BeHe₃⁹⁺ as a puckered square: a two-sided bound from Temple's inequality, with the next level bounded by Sturmians

An electron moves around these fixed nuclei, with positions (x, y, z) in bohr:
  1: charge 4 at (0.189, 0, 0.062)
  2: charge 2 at (−0.331, 0.52, −0.278)
  3: charge 2 at (−0.331, −0.52, −0.278)
  4: charge 2 at (−0.851, 0, 0.062)
E is the ground-state energy. In atomic units, without the constant repulsion between the nuclei, H = −∇²/2 + V, where V is the sum over the nuclei of −(charge)/(distance from the nucleus). Write Δ for ∇².
A variational calculation with many Gaussians gives E ≈ −15.243 (computed). It guides the search, but the proof does not rely on it. The task is to bound E from both sides, without a basis set. Proved bounds are rounded outwards at each step, and the window comes from the printed bounds.

Let E₁ be the next level among states that are even in y, as the lowest one is. On these states (H − E)(H − E₁) ≥ 0, as no level lies between. For a trial state with mean ⟨H⟩ < E₁ and variance σ² = ⟨H²⟩ − ⟨H⟩², that gives
  ⟨H⟩ − σ²/(E₁ − ⟨H⟩) ≤ E ≤ ⟨H⟩ (Temple's inequality).
E₁ may be replaced by a proved lower bound that is still above ⟨H⟩, but not by a variational estimate, which is too high. So first bound E₁ from below.

Let T = (k² − ∇²)/2. By the Birman–Schwinger principle, H has as many levels below −k²/2 as −kT⁻¹V has eigenvalues above k. For one nucleus of charge Z, that operator's eigenvalues are Z/n, and its eigenfunctions are the Sturmians of shell n, which are hydrogen-like orbitals that all have the exponent k. Keep the shells n ≤ N on each nucleus, and raise its other eigenvalues to Z/(N + 1). In the inner product ⟨f|T|g⟩, that gives
  −kT⁻¹V ≤ C + F,
where the number C is the sum of Z/(N + 1) over the nuclei, and F is the sum of Z(1/n − 1/(N + 1)) times the projection on each shell that is kept. F has finite rank, so its eigenvalues are those of a small matrix of the Sturmians' overlaps. These are polynomials times exponentials, such as (1 + kR) exp(−kR) for two 1s Sturmians a distance R apart. If C plus F's second largest eigenvalue on these states is at most k, then E₁ ≥ −k²/2. Each step tries one more shell on each group of nuclei, up to N = 3, and keeps the best if it gains enough. Here are the smallest such k, rounded up, as shells are added, where N is listed for the groups of nuclei {1}, {2, 3} and {4}:
  N | size of the matrix | C | k | F's two largest eigenvalues | −k²/2, rounded down
  1, 1, 1 | 3 | 5.000 | 6.07 | 2.008, 1.062 | −18.5
  2, 1, 1 | 6 | 4.333 | 5.53 | 2.680, 1.196 | −15.3 (kept)
  1, 2, 1 | 7 | 4.333 | 5.7 | 2.069, 1.359 | −16.3
  1, 1, 2 | 6 | 4.667 | 6.02 | 2.013, 1.347 | −18.2
  3, 1, 1 | 12 | 4.000 | 5.42 | 3.015, 1.419 | −14.7
  2, 2, 1 | 10 | 3.667 | 5.21 | 2.769, 1.539 | −13.6 (kept)
  2, 1, 2 | 9 | 4.000 | 5.42 | 2.691, 1.418 | −14.7
  3, 2, 1 | 16 | 3.333 | 5.13 | 3.110, 1.787 | −13.2
  2, 3, 1 | 19 | 3.333 | 5.09 | 2.940, 1.746 | −13.0
  2, 2, 2 | 13 | 3.333 | 5.04 | 2.814, 1.703 | −12.8 (kept)
  3, 2, 2 | 19 | 3.000 | 4.97 | 3.157, 1.962 | −12.4
  2, 3, 2 | 22 | 3.000 | 4.92 | 3.018, 1.920 | −12.2 (kept)
  2, 2, 3 | 19 | 3.167 | 4.99 | 2.876, 1.823 | −12.5
  3, 3, 2 | 28 | 2.667 | 4.86 | 3.366, 2.188 | −11.9 (kept)
  2, 3, 3 | 28 | 2.833 | 4.87 | 3.105, 2.033 | −11.9
  3, 3, 3 | 34 | 2.500 | 4.81 | 3.455, 2.299 | −11.6 (kept)
At k = 4.81, the condition was verified in interval arithmetic, which proves E₁ ≥ −11.6.

Terms that are alike share a coefficient, and are written as sums:
  Σ is over all the nuclei
  Σ_A is over nucleus 1
  Σ_B is over nuclei 2 and 3
  Σ_C is over nucleus 4
  Σ_K is over the pairs (1, 2) and (1, 3), 0.81 apart
  Σ_L is over the pairs (2, 4) and (3, 4), 0.81 apart
  Σ_M is over the pair (1, 4), 1.0 apart
  Σ_N is over the pair (2, 3), 1.0 apart
  Σ_T is over the triple (1, 2, 3)
Inside a sum, a, b and d are the electron's distances from the first, second and third nucleus. So |∇a| = 1 and Δa = 2/a, and c = ∇a·∇b is the cosine of the angle between the directions to the two nuclei. Also r² = x² + y² + z².

Now take ψ = P, with P a combination of Slater-like functions, so that Hψ = VP − ΔP/2. The variance is the mean square of Hψ/ψ − ⟨H⟩, the deviation of the local energy. The tables of regions show where that is large, but do not steer the search. Each round scans a fixed list of functions, with exponents and constants sized from the variational calculation, skipping any that are nearly combinations of those in use. Of the candidates that do not raise ⟨H⟩ too far, it keeps the one that gives the least σ². The others shown are sampled afterwards, favouring a low σ² or ⟨H⟩ but leaving out near-ties with the one kept. These rounds are only computed, and the last state is then treated rigorously.

Using the computed E, draw an exponent at random near 0.9√(−2E), and round it. Start with equal orbitals on all the nuclei, P = Σ(exp(−4.8a)).
Then ⟨H⟩ ≈ −12.08 and σ² ≈ 100. Temple's correction is about 100/0.48 ≈ 210.

Round 1. The variance comes from these regions:
  region | probability | share of σ² | mean deviation there
  within 0.2 of nucleus 1 | 6% | 1% | −2.1
  within 0.2 of nucleus 2 or 3 | 12% | 56% | 13
  within 0.2 of nucleus 4 | 6% | 29% | 14
  in between | 62% | 12% | −2.9
  over 0.5 from every nucleus | 14% | 2% | −3.8
Some of the candidates have these Laplacians:
  f = Σ_B(a exp(−6a)), Δf = Σ_B((2/a − 24 + 36a) exp(−6a)).
  f = Σ_M(exp(−4.8a)/(1 + b)), Δf = Σ_M((−9.6/(a(1 + b)) + 23.04/(1 + b) − 2/(b(1 + b)²) + 9.6c/(1 + b)² + 2/(1 + b)³) exp(−4.8a)).
  f = exp(−6√(0.3 + r²)), Δf = (36r²/(0.3 + r²) + 6r²/((0.3 + r²)√(0.3 + r²)) − 18/√(0.3 + r²)) exp(−6√(0.3 + r²)).
  f = Σ_L(ab exp(−2.4a − 2.4b)), Δf = Σ_L((2a/b + 2b/a − 4.8a(2 + c) − 4.8b(2 + c) + 2c + 11.52ab(1 + c)) exp(−2.4a − 2.4b)).
  f = Σ_N((a + b) exp(−2.4a − 2.4b)), Δf = Σ_N((2/a − 4.8(a + b)/a + 2/b − 4.8(a + b)/b − 9.6(1 + c) + 11.52(1 + c)(a + b)) exp(−2.4a − 2.4b)).
  f = exp(−4.8√(0.3 + r²)), Δf = (23.04r²/(0.3 + r²) + 4.8r²/((0.3 + r²)√(0.3 + r²)) − 14.4/√(0.3 + r²)) exp(−4.8√(0.3 + r²)).
With the coefficients that minimize σ² for each of the 90 candidates, the results include:
  function | its coefficient | ⟨H⟩ | σ²
  Σ_B(a exp(−6a)) | 4.2 | −12.38 | 33.5
  Σ_M(exp(−4.8a)/(1 + b)) | 44 | −14.78 | 16.2
  exp(−6√(0.3 + r²)) | 43 | −14.55 | 30.2
  Σ_L(ab exp(−2.4a − 2.4b)) | 12 | −12.62 | 10.5
  Σ_N((a + b) exp(−2.4a − 2.4b)) | 31 | −12.86 | 9.27
  exp(−4.8√(0.3 + r²)) | 22 | −14.51 | 23.6
Keep Σ_N((a + b) exp(−2.4a − 2.4b)). Rounded, P = Σ(exp(−4.8a)) + 30 Σ_N((a + b) exp(−2.4a − 2.4b)).
Then ⟨H⟩ ≈ −12.87 and σ² ≈ 9.3. Temple's correction is about 9.3/1.3 ≈ 7.2.

Round 2. The variance comes from these regions:
  region | probability | share of σ² | mean deviation there
  within 0.2 of nucleus 1 | 1% | 45% | −16
  within 0.2 of nucleus 2 or 3 | 7% | 6% | 2.2
  within 0.2 of nucleus 4 | 1% | 1% | −2.0
  in between | 62% | 37% | −0.4
  over 0.5 from every nucleus | 29% | 11% | 1.1
Some of the candidates have these Laplacians:
  f = Σ_B(exp(−15a)), Δf = Σ_B((225 − 30/a) exp(−15a)).
  f = Σ_L(exp(−3.84a − 0.96b)), Δf = Σ_L((−7.68/a − 1.92/b + 0.9216(17 + 8c)) exp(−3.84a − 0.96b)).
  f = Σ_L((a² − b²) exp(−15a)), Δf = Σ_L((−90a + 30b²/a + 225a² − 225b² + 60bc) exp(−15a)).
  f = Σ_A(exp(−4.8a)/(1 + a)), Δf = Σ_A((−9.6/(a(1 + a)) + 23.04/(1 + a) − 2/(a(1 + a)²) + 9.6/(1 + a)² + 2/(1 + a)³) exp(−4.8a)).
  f = Σ_C(a² exp(−6a)), Δf = Σ_C((6 − 36a + 36a²) exp(−6a)).
With the coefficients that minimize σ² for each of the 89 candidates, the results include:
  function | its coefficient | ⟨H⟩ | σ²
  Σ_B(exp(−15a)) | −0.17 | −12.93 | 8.92
  Σ_M(exp(−4.8a)/(1 + b)) | 30 | −14.73 | 4.33
  Σ_L(exp(−3.84a − 0.96b)) | −1.2 | −12.99 | 9.04
  Σ_L((a² − b²) exp(−15a)) | 0.25 | −12.93 | 8.92
  Σ_A(exp(−4.8a)/(1 + a)) | 3.7 | −13.47 | 7.44
  Σ_C(a² exp(−6a)) | 9.4 | −12.89 | 9.05
Keep Σ_M(exp(−4.8a)/(1 + b)). Rounded, P = Σ(exp(−4.8a)) + 40 Σ_N((a + b) exp(−2.4a − 2.4b)) + 30 Σ_M(exp(−4.8a)/(1 + b)).
Then ⟨H⟩ ≈ −14.7 and σ² ≈ 4.4. Temple's correction is about 4.4/3.1 ≈ 1.4.

Round 3. The variance comes from these regions:
  region | probability | share of σ² | mean deviation there
  within 0.2 of nucleus 1 | 11% | 20% | −0.4
  within 0.2 of nucleus 2 or 3 | 4% | 3% | 1.5
  within 0.2 of nucleus 4 | 1% | 1% | −2.4
  in between | 63% | 49% | −0.4
  over 0.5 from every nucleus | 21% | 27% | 1.3
Some of the candidates have these Laplacians:
  f = Σ_K(exp(−4.8a − 2.4b)), Δf = Σ_K((−9.6/a − 4.8/b + 5.76(5 + 4c)) exp(−4.8a − 2.4b)).
  f = Σ_M(exp(−3a − 3b)), Δf = Σ_M((−6/a − 6/b + 18 + 18c) exp(−3a − 3b)).
With the coefficients that minimize σ² for each of the 88 candidates, the results include:
  function | its coefficient | ⟨H⟩ | σ²
  Σ_B(a exp(−6a)) | no gain (meaning under about 1%)
  exp(−4.8√(0.3 + r²)) | 38 | −15.208 | 0.775
  Σ_T(exp(−1.6a − 1.6b − 1.6d)) | 52 | −15.121 | 1.55
  Σ_K(exp(−4.8a − 2.4b)) | 8.1 | −14.714 | 4.20
  Σ_M(exp(−3a − 3b)) | 38 | −14.809 | 3.32
Keep exp(−4.8√(0.3 + r²)). Rounded, P = Σ(exp(−4.8a)) + 10 Σ_N((a + b) exp(−2.4a − 2.4b)) + 32 Σ_M(exp(−4.8a)/(1 + b)) + 40 exp(−4.8√(0.3 + r²)).
Then ⟨H⟩ ≈ −15.20 and σ² ≈ 0.79. Temple's correction is about 0.79/3.6 ≈ 0.22.

Round 4. The variance comes from these regions:
  region | probability | share of σ² | mean deviation there
  within 0.2 of nucleus 1 | 17% | 23% | −0.6
  within 0.2 of nucleus 2 or 3 | 2% | 6% | −1.2
  within 0.2 of nucleus 4 | under 0.5% | 4% | 0.1
  in between | 64% | 49% | within ±0.05
  over 0.5 from every nucleus | 17% | 18% | 0.7
Some of the candidates have these Laplacians:
  f = Σ_N(exp(−7.5a − 7.5b)), Δf = Σ_N((−15/a − 15/b + 112.5(1 + c)) exp(−7.5a − 7.5b)).
  f = x exp(−4.8√(0.1 + r²))/(0.1 + r²), Δf = (−24x/((0.1 + r²)√(0.1 + r²)) − 10x/(0.1 + r²)² + 23.04r²x/(0.1 + r²)² + 24r²x/((0.1 + r²)²√(0.1 + r²)) + 8r²x/(0.1 + r²)³) exp(−4.8√(0.1 + r²)).
  f = Σ_K(exp(−0.96a − 3.84b)), Δf = Σ_K((−1.92/a − 7.68/b + 0.9216(17 + 8c)) exp(−0.96a − 3.84b)).
With the coefficients that minimize σ² for each of the 87 candidates, the results include:
  function | its coefficient | ⟨H⟩ | σ²
  Σ_N(exp(−7.5a − 7.5b)) | 220 | −15.209 | 0.756
  x exp(−4.8√(0.1 + r²))/(0.1 + r²) | 1.4 | −15.217 | 0.586
  Σ_K(exp(−0.96a − 3.84b)) | 2.4 | −15.212 | 0.698
Keep x exp(−4.8√(0.1 + r²))/(0.1 + r²). Rounded, P = Σ(exp(−4.8a)) + 10 Σ_N((a + b) exp(−2.4a − 2.4b)) + 34 Σ_M(exp(−4.8a)/(1 + b)) + 40 exp(−4.8√(0.3 + r²)) + x exp(−4.8√(0.1 + r²))/(0.1 + r²).
Then ⟨H⟩ ≈ −15.22 and σ² ≈ 0.60. Temple's correction is about 0.60/3.6 ≈ 0.17.

Round 5. The variance comes from these regions:
  region | probability | share of σ² | mean deviation there
  within 0.2 of nucleus 1 | 18% | 24% | −0.2
  within 0.2 of nucleus 2 or 3 | 1% | 8% | −1.3
  within 0.2 of nucleus 4 | under 0.5% | 5% | 0.2
  in between | 64% | 43% | −0.1
  over 0.5 from every nucleus | 17% | 20% | 0.6
Some of the candidates have these Laplacians:
  f = Σ_M(ab exp(−2.4a − 2.4b)), Δf = Σ_M((2a/b + 2b/a − 4.8a(2 + c) − 4.8b(2 + c) + 2c + 11.52ab(1 + c)) exp(−2.4a − 2.4b)).
  f = Σ_N((a + b)² exp(−2.4a − 2.4b)), Δf = Σ_N((4(a + b)/a − 4.8(a + b)²/a + 4(a + b)/b − 4.8(a + b)²/b + 4(1 + c) − 19.2(1 + c)(a + b) + 11.52(1 + c)(a + b)²) exp(−2.4a − 2.4b)).
  f = Σ_M(b exp(−4.8a)), Δf = Σ_M((2/b − 9.6b/a + 23.04b − 9.6c) exp(−4.8a)).
With the coefficients that minimize σ² for each of the 86 candidates, the results include:
  function | its coefficient | ⟨H⟩ | σ²
  Σ_M(ab exp(−2.4a − 2.4b)) | no gain
  Σ_T(exp(−1.6a − 1.6b − 1.6d)) | 16 | −15.224 | 0.473
  Σ_A(exp(−4.8a)/(1 + a)) | 1.9 | −15.218 | 0.574
  Σ_N((a + b)² exp(−2.4a − 2.4b)) | −6.1 | −15.224 | 0.486
  Σ_M(b exp(−4.8a)) | 2.9 | −15.217 | 0.455
Keep Σ_M(b exp(−4.8a)). Rounded, P = Σ(exp(−4.8a)) + 9 Σ_N((a + b) exp(−2.4a − 2.4b)) + 30 Σ_M(exp(−4.8a)/(1 + b)) + 43 exp(−4.8√(0.3 + r²)) + x exp(−4.8√(0.1 + r²))/(0.1 + r²) + 3 Σ_M(b exp(−4.8a)).
Then ⟨H⟩ ≈ −15.22 and σ² ≈ 0.46. Temple's correction is about 0.46/3.6 ≈ 0.13.

Round 6. The variance comes from these regions:
  region | probability | share of σ² | mean deviation there
  within 0.2 of nucleus 1 | 19% | 14% | −0.3
  within 0.2 of nucleus 2 or 3 | 1% | 12% | −1.6
  within 0.2 of nucleus 4 | under 0.5% | 6% | 0.1
  in between | 63% | 41% | −0.1
  over 0.5 from every nucleus | 17% | 27% | 0.7
Some of the candidates have these Laplacians:
  f = Σ_C(exp(−15a)), Δf = Σ_C((225 − 30/a) exp(−15a)).
  f = Σ_K(exp(−3a − 3b)), Δf = Σ_K((−6/a − 6/b + 18 + 18c) exp(−3a − 3b)).
  f = Σ_K((a + b) exp(−2.4a − 2.4b)), Δf = Σ_K((2/a − 4.8(a + b)/a + 2/b − 4.8(a + b)/b − 9.6(1 + c) + 11.52(1 + c)(a + b)) exp(−2.4a − 2.4b)).
With the coefficients that minimize σ² for each of the 85 candidates, the results include:
  function | its coefficient | ⟨H⟩ | σ²
  Σ_N((a + b)² exp(−2.4a − 2.4b)) | −7.7 | −15.226 | 0.324
  Σ_C(exp(−15a)) | −0.15 | −15.218 | 0.425
  Σ_K(exp(−3a − 3b)) | 13 | −15.226 | 0.240
  Σ_K(exp(−0.96a − 3.84b)) | 3.9 | −15.219 | 0.348
  Σ_K((a + b) exp(−2.4a − 2.4b)) | no gain
  Σ_T(exp(−1.6a − 1.6b − 1.6d)) | 22 | −15.228 | 0.273
Keep Σ_K(exp(−3a − 3b)). Rounded, P = Σ(exp(−4.8a)) + 10 Σ_N((a + b) exp(−2.4a − 2.4b)) + 40 Σ_M(exp(−4.8a)/(1 + b)) + 53 exp(−4.8√(0.3 + r²)) + 2x exp(−4.8√(0.1 + r²))/(0.1 + r²) + 6 Σ_M(b exp(−4.8a)) + 13 Σ_K(exp(−3a − 3b)).
Then ⟨H⟩ ≈ −15.225 and σ² ≈ 0.25. Temple's correction is about 0.25/3.6 ≈ 0.069.

Round 7. The variance comes from these regions:
  region | probability | share of σ² | mean deviation there
  within 0.2 of nucleus 1 | 19% | 18% | −0.12
  within 0.2 of nucleus 2 or 3 | 1% | 3% | −0.3
  within 0.2 of nucleus 4 | under 0.5% | 6% | −2.1
  in between | 64% | 52% | −0.05
  over 0.5 from every nucleus | 16% | 21% | 0.4
Some of the candidates have these Laplacians:
  f = Σ_L(exp(−2.4a − 2.4b)), Δf = Σ_L((−4.8/a − 4.8/b + 11.52(1 + c)) exp(−2.4a − 2.4b)).
  f = Σ_M((b² − a²) exp(−6b)), Δf = Σ_M((12a²/b − 36b − 36a² + 24ac + 36b²) exp(−6b)).
With the coefficients that minimize σ² for each of the 84 candidates, the results include:
  function | its coefficient | ⟨H⟩ | σ²
  Σ_K(exp(−0.96a − 3.84b)) | no gain
  Σ_L(exp(−2.4a − 2.4b)) | 6.8 | −15.2371 | 0.144
  Σ_M((b² − a²) exp(−6b)) | 0.16 | −15.2261 | 0.236
  Σ_M(exp(−3a − 3b)) | 25 | −15.2352 | 0.164
Keep Σ_L(exp(−2.4a − 2.4b)). Rounded, P = Σ(exp(−4.8a)) + 9 Σ_N((a + b) exp(−2.4a − 2.4b)) + 60 Σ_M(exp(−4.8a)/(1 + b)) + 80 exp(−4.8√(0.3 + r²)) + 2x exp(−4.8√(0.1 + r²))/(0.1 + r²) + 10 Σ_M(b exp(−4.8a)) + 23 Σ_K(exp(−3a − 3b)) + 7 Σ_L(exp(−2.4a − 2.4b)).
Then ⟨H⟩ ≈ −15.237 and σ² ≈ 0.15. Temple's correction is about 0.15/3.6 ≈ 0.042.
One more round still finds a gain, but only seven rounds were planned, so stop here.

For the last state kept, integration with interval arithmetic on boxes, with separate bounds at the nuclei and far away, gives −15.2402 ≤ ⟨H⟩ ≤ −15.2346 and σ² ≤ 0.150. Temple's correction is at most 0.150/3.63 ≤ 0.0414, which proves −15.2816 ≤ E ≤ −15.2346, a window of 0.047.